A ladder of bounds on the lowest ¹Σ⁺, ³Σ⁺, ³Π and ¹Π levels of BH⁴⁺ at R = 0.8 bohr

Two electrons move in the continuum around fixed nuclei: B and H are a distance R apart, where R = 0.8. In atomic units Ĥ = h₁ + h₂ + 1/r₁₂, with h = −∇²/2 − 5/r_B − 1/r_H. Energies omit the nuclear repulsion, 5/0.8 = 6.25. The point group is C∞v, of whose rotations about the z axis only multiples of 45° are used to sort the states. In each of the sectors ¹Σ⁺ (totally symmetric), ³Σ⁺, ³Π (transforming like x) and ¹Π, the levels are E₀ ≤ E₁ ≤ …, with each multiplet counted once. Enclose E₀.

Bounds are rounded outwards (lower ones and ρ down, upper ones up). Percentage gaps come from the printed numbers.

The simplest bound unites the centres. With the hydrogen-like g_A = −∇²/2 − 6/r_A, h = (5/6)g_B + (1/6)g_H, so dropping the repulsion and filling each g's shells gives at least −36 for singlets (1s²) and −22.5 for triplets (1s 2s). The states of h below −0.93 are counted by the eigenvalues above 1 of its Birman–Schwinger kernel. Expanding that in 1300 Sturmians, with a bound on the rest, shows that eigenvalue number 31 is at most 0.898, so there are only 30: 10×σ + 6×π + 3×δ + φ. Gaussian orbitals |i⟩ approximate those, and 3×π + 5×σ + δ more allow for correlation. Bounds on their residuals prove h ≥ Σ eᵢ|i⟩⟨i| − 0.93(1 − P), where P projects on all 43. These are the main ones used below, with their radius about the centre of charge, their mean inverse distance from each kind of centre (which shows where they sit) and their e:

orbital | √⟨r²⟩ | ⟨1/r_B⟩ | ⟨1/r_H⟩ | e
1σ | 0.367 | 5.00 | 1.27 | −13.760
2σ | 0.927 | 1.42 | 1.94 | −4.813
1π | 1.01 | 1.33 | 0.98 | −4.060
3σ | 1.24 | 1.31 | 0.71 | −3.812
4σ | 1.8 | 0.73 | 0.81 | −2.105
5σ | 2.2 | 0.64 | 0.75 | −2.062
2π | 1.9 | 0.67 | 0.69 | −2.020
3π | 2.4 | 0.62 | 0.51 | −1.869
4π | 3.1 | 0.38 | 0.39 | −1.134

¹Σ⁺ has 15·16/2 (σ⊗σ) + 9·10/2 (π⊗π) + 4·5/2 (δ⊗δ) + 1·2/2 (φ⊗φ) = 176 configurations. ³Σ⁺ has 15·14/2 (σ⊗σ) + 9·8/2 (π⊗π) + 4·3/2 (δ⊗δ) = 147 configurations. ³Π has 15·9 (σ⊗π) + 9·4 (π⊗δ) + 4·1 (δ⊗φ) = 175 configurations. ¹Π has 15·9 (σ⊗π) + 9·4 (π⊗δ) + 4·1 (δ⊗φ) = 175 configurations. Without repulsion a configuration has its bare energy, the sum of its e. A state with an electron outside P is only known to lie above −13.760 − 0.93 = −14.690, a ceiling on every bound from these orbitals. Bazley's projection restores part of the repulsion: by Cauchy–Schwarz, 1/r₁₂ is at least the operator that is (Q r₁₂ Q)⁻¹ on a set Q of configurations and 0 elsewhere, so that replacement lowers every level.

Alone in Q, a configuration is lifted by 1/⟨r₁₂⟩, which is less than its true ⟨1/r₁₂⟩, while the others stay at their bare energies. The lowest few are:

sector | configuration | bare | ⟨r₁₂⟩ | bare + 1/⟨r₁₂⟩ | ⟨1/r₁₂⟩
¹Σ⁺ | (1σ)² | −13.760 − 13.760 = −27.520 | 0.4379 | −25.24 | 3.12
¹Σ⁺ | 1σ 2σ | −13.760 − 4.813 = −18.573 | 0.9420 | −17.51 | 1.43
¹Σ⁺ | 1σ 3σ | −13.760 − 3.812 = −17.572 | 1.125 | −16.68 | 1.25
¹Σ⁺ | 1σ 4σ | −13.760 − 2.105 = −15.865 | 1.727 | −15.29 | 0.732
³Σ⁺ | 1σ 2σ | −13.760 − 4.813 = −18.573 | 1.000 | −17.57 | 1.18
³Σ⁺ | 1σ 3σ | −13.760 − 3.812 = −17.572 | 1.154 | −16.71 | 1.03
³Σ⁺ | 1σ 4σ | −13.760 − 2.105 = −15.865 | 1.732 | −15.29 | 0.703
³Σ⁺ | 1σ 5σ | −13.760 − 2.062 = −15.822 | 2.124 | −15.35 | 0.585
³Π | 1σ 1π | −13.760 − 4.060 = −17.820 | 1.011 | −16.83 | 1.19
³Π | 1σ 2π | −13.760 − 2.020 = −15.780 | 1.806 | −15.23 | 0.661
³Π | 1σ 3π | −13.760 − 1.869 = −15.629 | 2.227 | −15.18 | 0.579
³Π | 1σ 4π | −13.760 − 1.134 = −14.894 | 3.013 | −14.56 | 0.379
¹Π | 1σ 1π | −13.760 − 4.060 = −17.820 | 0.9510 | −16.77 | 1.39
¹Π | 1σ 2π | −13.760 − 2.020 = −15.780 | 1.804 | −15.23 | 0.674
¹Π | 1σ 3π | −13.760 − 1.869 = −15.629 | 2.216 | −15.18 | 0.627
¹Π | 1σ 4π | −13.760 − 1.134 = −14.894 | 3.013 | −14.56 | 0.380

With Q made of all configurations of the lowest orbitals (30 s in all), each sector's first two levels are bounded as follows:

orbitals | size of Q in ¹Σ⁺ | E₀ ≥ | E₁ ≥ | size of Q in ³Σ⁺ | E₀ ≥ | E₁ ≥ | size of Q in ³Π | E₀ ≥ | E₁ ≥ | size of Q in ¹Π | E₀ ≥ | E₁ ≥
1 | 1 | −25.237 | −18.573 | 0 | −18.573 | −17.572 | 0 | −17.820 | −15.780 | 0 | −17.820 | −15.780
2 | 3 | −25.203 | −17.572 | 1 | −17.574 | −17.572 | 0 | −17.820 | −15.780 | 0 | −17.820 | −15.780
4 | 4 | −25.196 | −17.572 | 1 | −17.574 | −17.572 | 2 | −16.830 | −15.780 | 2 | −16.769 | −15.780
5 | 7 | −25.151 | −17.483 | 3 | −17.567 | −16.696 | 3 | −16.824 | −15.780 | 3 | −16.769 | −15.780
7 | 16 | −25.142 | −17.443 | 10 | −17.540 | −16.693 | 5 | −16.824 | −15.780 | 5 | −16.768 | −15.780
13 | 22 | −25.139 | −17.442 | 13 | −17.539 | −16.692 | 18 | −16.790 | −15.223 | 18 | −16.725 | −15.218
17 | 52 | −25.124 | −17.429 | 39 | −17.530 | −16.666 | 30 | −16.790 | −15.222 | 30 | −16.725 | −15.218
30 | 83 | −25.119 | −17.429 | 63 | −17.529 | −16.658 | 81 | −16.780 | −15.206 | 81 | −16.712 | −15.201
35 | 126 | −25.035 | −17.367 | 102 | −17.492 | −16.621 | 115 | −16.743 | −15.199 | 115 | −16.666 | −15.195
43 | 176 | −24.744 | −17.290 | 147 | −17.454 | −16.593 | 175 | −16.704 | −15.179 | 175 | −16.599 | −15.173

For a normalized ψ of K symmetrized correlated Gaussians, λ = ⟨Ĥ⟩ is an upper bound and r = (Ĥ − λ)ψ is the residual. If λ < ρ ≤ E₁, then (Ĥ − E₀)(Ĥ − ρ) ≥ 0, which gives Temple's E₀ ≥ λ − ‖r‖²/(ρ − λ). Even with half its kinetic energy, h is certified to stay above −27. So with T the electrons' kinetic energy and any s > 0, Ĥ + c ≥ (T + s)/2 for c = 54 + s/2. Dividing the product by Ĥ + c discounts the residual's short wavelengths, and gives the weighted bound E₀ ≥ λ − μ(ρ + c)/(ρ − λ) for a certified μ ≥ 2⟨r|(T + s)⁻¹|r⟩. Both norms are rounded up far enough to cover the rounding of λ.

¹Σ⁺ has ρ = −17.29, s = 20 and c = 64:

K | λ | ‖r‖² | μ | Temple's bound | weighted bound | seconds
2 | −24.020 | 299 | 1.10 | −68.5 | −31.655 | 0.1
4 | −24.413 | 206 | 0.296 | −53.4 | −26.355 | 0.2
8 | −24.526 | 103 | 0.0583 | −38.8 | −24.903 | 0.5
16 | −24.5484 | 46.0 | 0.00664 | −30.89 | −24.5912 | 1.1
32 | −24.55095 | 15.3 | 0.000568 | −26.66 | −24.55461 | 2.4
64 | −24.551149 | 5.53 | 3.11×10⁻⁵ | −25.313 | −24.551350 | 5.8
128 | −24.5511604 | 3.36 | 2.40×10⁻⁶ | −25.014 | −24.5511759 | 15

In the last row ρ − λ = 7.2611604, so the weighted bound subtracts 2.40×10⁻⁶·46.71/7.2611604 ≤ 0.0000155.

³Σ⁺ has ρ = −16.593, s = 20 and c = 64:

K | λ | ‖r‖² | μ | Temple's bound | weighted bound | seconds
4 | −17.145 | 135 | 0.280 | −261.8 | −41.193 | 0.2
8 | −17.355 | 88.9 | 0.125 | −134.1 | −25.132 | 0.4
16 | −17.426 | 49.8 | 0.0255 | −77.3 | −18.878 | 0.9
32 | −17.439 | 22.2 | 0.00408 | −43.7 | −17.668 | 2.0
64 | −17.4412 | 9.16 | 0.000350 | −28.3 | −17.4608 | 4.7
128 | −17.44134 | 4.59 | 4.68×10⁻⁵ | −22.86 | −17.44396 | 13
256 | −17.441365 | 2.37 | 6.12×10⁻⁶ | −20.24 | −17.441707 | 42

In the last row ρ − λ = 0.848365, so the weighted bound subtracts 6.12×10⁻⁶·47.407/0.848365 ≤ 0.000342.

³Π has ρ = −15.179, s = 20 and c = 64 (its Gaussians also reach ³Φ, which Bazley's bound puts above −14.690):

K | λ | ‖r‖² | μ | Temple's bound | weighted bound | seconds
2 | −16.164 | 175 | 0.796 | −193.9 | −55.618 | 0.1
4 | −16.557 | 127 | 0.231 | −108.8 | −24.742 | 0.3
8 | −16.670 | 69.5 | 0.0406 | −63.3 | −18.000 | 0.7
16 | −16.689 | 30.5 | 0.00640 | −36.9 | −16.896 | 1.5
32 | −16.6921 | 13.1 | 0.000735 | −25.35 | −16.7159 | 3.3
64 | −16.69248 | 4.94 | 9.45×10⁻⁵ | −19.96 | −16.69553 | 7.4
128 | −16.69251 | 2.76 | 3.84×10⁻⁵ | −18.52 | −16.69375 | 18

In the last row ρ − λ = 1.51351, so the weighted bound subtracts 3.84×10⁻⁵·48.821/1.51351 ≤ 0.00124.

¹Π has ρ = −15.173, s = 20 and c = 64 (its Gaussians also reach ¹Φ, which Bazley's bound puts above −14.690):

K | λ | ‖r‖² | μ | Temple's bound | weighted bound | seconds
4 | −16.438 | 128 | 0.224 | −117.7 | −25.085 | 0.3
8 | −16.545 | 69.7 | 0.0426 | −67.4 | −18.062 | 0.7
16 | −16.565 | 32.5 | 0.00779 | −40.0 | −16.839 | 1.5
32 | −16.5690 | 13.3 | 0.000909 | −26.10 | −16.6008 | 3.1
64 | −16.56941 | 5.21 | 0.000131 | −20.31 | −16.57400 | 7.4
128 | −16.56946 | 2.90 | 2.93×10⁻⁵ | −18.65 | −16.57049 | 20
256 | −16.569473 | 2.54 | 8.49×10⁻⁶ | −18.39 | −16.569770 | 67

In the last row ρ − λ = 1.396473, so the weighted bound subtracts 8.49×10⁻⁶·48.827/1.396473 ≤ 0.000297.

Here are the lower bounds together. In brackets is each one's gap to the best upper bound, relative to the ionization energy (the ion's ground energy, from a separate trial function, less this level's upper bound: −13.759 + 24.551 = 10.792 for ¹Σ⁺, −13.759 + 17.441 = 3.682 for ³Σ⁺, −13.759 + 16.692 = 2.933 for ³Π, −13.759 + 16.569 = 2.810 for ¹Π).

method | ¹Σ⁺ | ³Σ⁺ | ³Π | ¹Π
united centres | −36 (106%) | −22.5 (137%) | −22.5 (198%) | −36 (691%)
bare | −27.520 (28%) | −18.573 (31%) | −17.820 (38%) | −17.820 (45%)
Bazley, one configuration | −25.237 (6.4%) | −17.574 (3.6%) | −16.832 (4.8%) | −16.769 (7.1%)
Bazley, 43 orbitals | −24.744 (1.8%) | −17.454 (0.34%) | −16.704 (0.39%) | −16.599 (1.1%)
Temple | −25.014 (4.3%) | −20.24 (76%) | −18.52 (62%) | −18.39 (65%)
weighted | −24.5511759 (0.00014%) | −17.441707 (0.0093%) | −16.69375 (0.042%) | −16.569770 (0.011%)
E₀ ∈ | [−24.5511759, −24.5511604] | [−17.441707, −17.441365] | [−16.69375, −16.69251] | [−16.569770, −16.569473]

³Σ⁺ − ¹Σ⁺ is in [7.1094534, 7.1098109], and the first row whose bound on ³Σ⁺ proves that order is "united centres". ³Π − ¹Σ⁺ is in [7.8574104, 7.8586659], and the first row whose bound on ³Π proves that order is "united centres". ¹Π − ¹Σ⁺ is in [7.9813904, 7.9817029], and the first row whose bound on ¹Π proves that order is "bare". Adding 6.25 for the centres puts ¹Σ⁺ above −18.302, at least 3.670 above separated ground-state B³⁺ + H⁺ (at most −(5 − 5/16)² ≤ −21.972, by a screened 1s² trial function). Adding 6.25 for the centres puts ³Σ⁺ above −11.192, at least 1.808 above separated ground-state B⁴⁺ + H (−25/2 − 1/2 = −13). The lowest triplet is ³Σ⁺, as the same methods give ³Π ≥ −16.69375, ³Δ ≥ −15.121 and at least −14.690 in every other sector. The last trial functions have these means, which are not bounds (Σ runs over the electrons, and equivalent centres are averaged):

state | kinetic energy | r₁₂ | 1/r₁₂ | Σ1/r_B | Σ1/r_H
¹Σ⁺ | 22.012 | 0.483 | 2.812 | 9.365 | 2.552
³Σ⁺ | 15.896 | 1.10 | 1.077 | 6.261 | 3.108
³Π | 15.036 | 1.14 | 1.057 | 6.120 | 2.183
¹Π | 14.951 | 1.15 | 1.116 | 6.096 | 2.158